Spectral gap of a quantum tree with eleven vertices and ten wires

The wires are AB, AD, AK, BE of length 1; BC, DF, DG, GH, GJ of length 2; GI of length 3. The Hamiltonian is −d²/dx², with ψ continuous and outgoing slopes that add up to zero at each vertex, so λ₁ = 0. Bound the gap λ₂. How far does it rise when two vertices are merged?

Bounds are rounded outwards (lower ones down, upper ones up). Percentages and ratios come from the printed bounds.

Cutting any wire disconnects the graph, so rearrangement compares it only with an interval of the same length 17 (Nicaise): λ₂ ≥ π²/289 ≥ 0.0341.

From above, take ψ linear on each wire, with A = 7, B = 10, C = 12, D = 3, E = 11, F = 3, G = −7, H = −8, I = −10, J = −8, K = 7.

wire | ℓ | ∫ψ′² | ∫ψ | ∫ψ²
AB | 1 | 9 | 17/2 | 73
AD | 1 | 16 | 5 | 79/3
AK | 1 | 0 | 7 | 49
BC | 2 | 2 | 22 | 728/3
BE | 1 | 1 | 21/2 | 331/3
DF | 2 | 0 | 6 | 18
DG | 2 | 50 | −4 | 74/3
GH | 2 | 1/2 | −15 | 338/3
GI | 3 | 3 | −51/2 | 219
GJ | 2 | 1/2 | −15 | 338/3
all | 17 | 82 | −1/2 | 2965/3

With its mean removed, λ₂ ≤ 82/(2965/3 − (−1/2)²/17) = 16728/201617 ≤ 0.08297.

On all such functions, ∫ψ′² − 0.081∫ψ² has the diagonal (2.919, 2.392, 0.446, 1.865, 0.973, 0.446, 1.590, 0.446, 0.2523, 0.446, 0.973) and the off-diagonals −1.0135 for ℓ = 1, −0.527 for ℓ = 2 and −0.3738 for ℓ = 3. Of its pivots 2.92, 2.04, 0.310, 1.43, 0.204, 0.209, 1.08, 0.190, −0.051, 3.43, 0.022, one is negative, so these functions' gap exceeds 0.081. The rest of a general ψ vanishes at the vertices, adds its energy without a cross term, and costs at least π²/9. By Cauchy–Schwarz, 1/λ₂ ≤ 1/0.081 + 9/π², so λ₂ ≥ 0.07542. Dividing the wires into equal elements, the same two arguments give:

length | nodes | lower | upper | width/upper | time
1 | 18 | 0.07973 | 0.08039 | 0.82% | 8 ms
1/2 | 35 | 0.07982 | 0.07999 | 0.21% | 3 ms
1/4 | 69 | 0.079846 | 0.079888 | 0.053% | 6 ms
1/8 | 137 | 0.079852 | 0.079863 | 0.014% | 20 ms

On a wire of length ℓ, a solution of energy k² is fixed by its end values, which allows an exact count. The number of levels below k² is Σ⌊kℓ/π⌋ plus the number of negative Gaussian pivots of the vertex matrix with diagonal Σ cot kℓ and off-diagonals −1/sin kℓ.

Here every kℓ is below π, so only the pivots count.

k | pivots, A to K | count
0.28258 | 10.3, 7.22, 1.09, 5.04, 0.719, 0.734, 3.80, 0.660, −0.235, 9.81, 0.00017 | 1
0.28259 | 10.3, 7.22, 1.09, 5.04, 0.719, 0.734, 3.80, 0.660, −0.235, 9.80, −0.00021 | 2

The count alone gives 0.0798514 ≤ λ₂ ≤ 0.0798572, and its lower bound is 2.3 times the first one. The elements' best lower bound is sharper, so in all 0.079852 ≤ λ₂ ≤ 0.0798572.

Merging is one constraint, so the new gap lies between λ₂ and λ₃. The same count gives λ₃ ≤ 0.2813, and is repeated for eight of the 55 pairs, starting where the trial ψ differs most.

merged | trial ψ at its vertices | new λ₂ ≥ | new λ₂ ≤ | change of midpoint
C with I | 12, −10 | 0.17963 | 0.17964 | +125%
E with J | 11, −8 | 0.16503 | 0.16504 | +107%
A with H | 7, −8 | 0.15197 | 0.15198 | +90%
F with I | 3, −10 | 0.10624 | 0.10625 | +33%
C with D | 12, 3 | 0.099270 | 0.099271 | +24%
C with K | 12, 7 | 0.084484 | 0.084485 | +5.8%
A with B | 7, 10 | 0.088255 | 0.088256 | +11%
C with E | 12, 11 | 0.080480 | 0.080481 | +0.78%

Among these, the largest rise is 125%, for C with I.